A band-filling lower bound for the Kondo lattice model on the diamond lattice at n = 2/3

Spin-½ electrons move on an infinite three-dimensional lattice with sites A and B in each cell. Each site i also has a localized spin ½, labelled i′. Each cell's bonds, with the far end's cell offset in brackets, are A–B, B–A(1,0,0), B–A(0,1,0), B–A(0,0,1). Each site has four bonds.

  H = −Σ_bonds t T_ij + Σ_sites J_K S_i·S_i′,

with T_ij = Σ_σ (c†_iσ c_jσ + h.c.), n_i = n_i↑ + n_i↓ and S_i the spin at i. Here t = 1 and J_K = 6. There are n = 2/3 electrons per site, or 4/3 per cell, and e is the ground-state energy per site. How well does Pauli's principle for composite fermions bound e?

Bounds are rounded outwards (lower ones down, upper ones up). Gaps and percentages come from the printed numbers.

All sites are equivalent, so a ground state averaged over lattice symmetries and spin rotations has ⟨n_iσ⟩ = 1/3. Let F_i = (S_i′·σ)c_i, with σ the Pauli matrices, and y = S_i·S_i′. Summed over spin, c†F = 2y and F†F = (3/4)n_i − 2y. The mean anticommutators are 1 for c and 3/4 − 2⟨y⟩ for F, with no cross term, and ⟨y⟩ ≥ −1/2 makes the latter at most 7/4. For any μ and λ, H − (μ − 3λ/4)N is a quadratic form in (c, F), and each level ε of the hopping matrix gives it the block [[ε − μ, 1.5 + λ/2], [1.5 + λ/2, λ]]. Since 0 ≤ A†A ≤ {A, A†} for any sum A of these operators, the matching block of occupations lies between 0 and diag(1, 7/4). Its least energy f is the sum of the negative eigenvalues of that diagonal matrix times the form's block. They solve E² − τE + D = 0, with τ the product's trace and D its determinant. With both spins,
  e ≥ (2/3)μ − 0.5λ + 2 avg f(ε),
where avg is the mean over the levels.

At wave vector k the levels solve ε² − 4 − 2 cos k₁ − 2 cos k₂ − 2 cos k₃ − 2 cos(k₁ − k₃) − 2 cos(k₁ − k₂) − 2 cos(k₂ − k₃) = 0. Let w sum the products of t over the walks of j steps from A to each site. By j:
    1: 1 on B(−1,0,0), B(0,−1,0), B(0,0,−1), B. Σw² = 4.
    2: 4 on A; 1 on A(−1,0,0), A(−1,0,1), A(−1,1,0), A(0,−1,0), A(0,−1,1), A(0,0,−1), A(0,0,1), A(0,1,−1), A(0,1,0), A(1,−1,0), A(1,0,−1), A(1,0,0). Σw² = 28.
    3: 7 on 4 sites; 2 on 12 sites; 1 on 12 sites. Σw² = 256.
    4: 28 on A; 12 on 12 sites; 4 on 6 sites; 2 on 24 sites; 1 on 12 sites. Σw² = 2716.
    5: 64 on 4 sites; 30 on 12 sites; 17 on 12 sites; 6 on 16 sites; 3 on 24 sites; 2 on 12 sites; 1 on 12 sites. Σw² = 31504.
    6: 256 on A; 141 on 12 sites; 72 on 6 sites; 42 on 24 sites; 24 on 12 sites; 9 on 24 sites; 6 on 8 sites; 3 on 48 sites; 1 on 12 sites. Σw² = 387136.
The moment M_j = avg ε^j is (−1)^j w at the start, and M_2j = Σw². So M_2 = 4, M_4 = 28, M_6 = 256 and M_8 = 2716, and odd ones vanish.

A site's |t| add up to 4, so x = ε/4 lies in [−1, 1], and any polynomial p(x) ≤ f there gives a bound. It suffices that p ≤ 0, p ≤ τ and p² − τp + D ≥ 0, which exact root isolation confirms. The mean of x^j is M_j/4^j, shown rounded where it is long.
  μ = −2.9, λ = 0.7: τ = ε + 4.125, D = 1.225ε − 2.436875, p = −0.819x² + 1.315x − 0.529, and −137/60 + 2(−0.529 − 0.819 × 0.25) gives e ≥ −3.7509.
  μ = −2.8, λ = 0.7: τ = ε + 4.025, D = 1.225ε − 2.559375, p = −0.148x⁴ − 0.085x³ − 0.736x² + 1.406x − 0.561, and −133/60 + 2(−0.561 − 0.736 × 0.25 − 0.148 × 0.10938) gives e ≥ −3.7391.
  μ = −2.8, λ = 0.8: τ = ε + 4.2, D = 1.4ε − 2.3975, p = 0.455x⁶ + 0.265x⁵ − 0.559x⁴ − 0.392x³ − 0.75x² + 1.492x − 0.512, and −34/15 + 2(−0.512 − 0.75 × 0.25 − 0.559 × 0.10938 + 0.455 × 0.0625) gives e ≥ −3.7311.
For the last, with each entry rounded from its exact value:
ε | τ | D | roots | f | p
−4 | 0.200 | −7.998 | −2.730, 2.930 | −2.730 | −2.731
−3 | 1.200 | −6.598 | −2.038, 3.238 | −2.038 | −2.046
−2 | 2.200 | −5.198 | −1.431, 3.631 | −1.431 | −1.433
−1 | 3.200 | −3.798 | −0.921, 4.121 | −0.921 | −0.928
0 | 4.200 | −2.398 | −0.509, 4.709 | −0.509 | −0.512
1 | 5.200 | −0.998 | −0.185, 5.385 | −0.185 | −0.194
2 | 6.200 | 0.403 | 0.066, 6.134 | 0 | −0.022
3 | 7.200 | 1.803 | 0.260, 6.940 | 0 | −0.013
4 | 8.200 | 3.203 | 0.411, 7.789 | 0 | −0.001

Upper bounds come from trial states. Uncorrelated sites, filled at random so as to minimize just the on-site terms, have energy −3. A Fermi sea among frozen local spins in a doubled cell (a net spin of 0.13 per site, densities that differ by up to 0.23 on equivalent sites) gives e ≤ −1.9336. Separate rods holding 5/8 of the bonds, in matrix-product states of bond dimension 120, give e ≤ −3.4207. A gap is the distance from a lower bound to −3.4207, relative to the energy −3 + 3.4207 = 0.4207 gained over the uncorrelated sites.

Higher degrees use longer walks:
highest degree allowed | μ | λ | lower bound | gap | seconds
2 | −2.9 | 0.7 | −3.7509 | 78% | 0.2
4 | −2.8 | 0.7 | −3.7391 | 76% | 0.2
6 | −2.8 | 0.8 | −3.7311 | 74% | 0.3
8 | −2.86 | 0.78 | −3.7224 | 72% | 0.3
12 | −2.83 | 0.77 | −3.7150 | 70% | 0.4
16 | −2.83 | 0.77 | −3.7127 | 69% | 0.5
24 | −2.83 | 0.78 | −3.7103 | 69% | 0.9

Bounding the two parts of H separately gives −1.5260 for the free band (at degree 24) and −3 for the on-site term, or −4.5260 together, a gap of 263%. The table's last row closes 74% of that. With λ = 0, which leaves out the identity for F†F, degree 24 gives −4.1292 in place of −3.7103.

Anderson's bound instead spreads one cell of H − μN over equivalent terms of an operator h on the sites A000 B000 A001 A010, numbered from 1, and takes its lowest level over all particle numbers. Sites are named by position, so B100 is site B of cell (1,0,0). The best weights, at μ = −4.14, round to
  h = −4(T_12 + T_23 + T_24)/3 + 6.15(S_1·S_1′ + S_3·S_3′ + S_4·S_4′)/3 + 5.85 S_2·S_2′ + 4.67(n_1 + n_3 + n_4)/3 + 3.61 n_2.
With 0, 1, 2, … electrons the lowest levels are about 0.00, −2.293, −2.294, −2.295, −1.76, 1.32, 4.41, 7.81, 16.56. The proved minimum gives e ≥ [−2.2952 − 4.14 × 4/3]/2 = −3.9076. A separate certificate, not shown, has less rounded coefficients, and its own minimum over all particle numbers gives −3.9074.
Below, J_K varies, and new upper bounds are from mean-field states or uncorrelated sites.
J_K | separate parts | degree 24 | cluster | upper bound
1.5 | −2.2760 | −1.8263 | −2.2814 | −1.5493
3 | −3.0260 | −2.3746 | −2.6362 | −1.6439
6 | −4.5260 | −3.7103 | −3.9074 | −3.4207
12 | −7.5260 | −6.6188 | −6.7717 | −6.0000
24 | −13.5260 | −12.5752 | −12.6824 | −12.0000
The cluster never beats the degree-24 bound here.

Result: −3.7103 ≤ e ≤ −3.4207, a gap of 69%. The lower bound comes from band filling at degree 24, by a separate certificate that is not shown.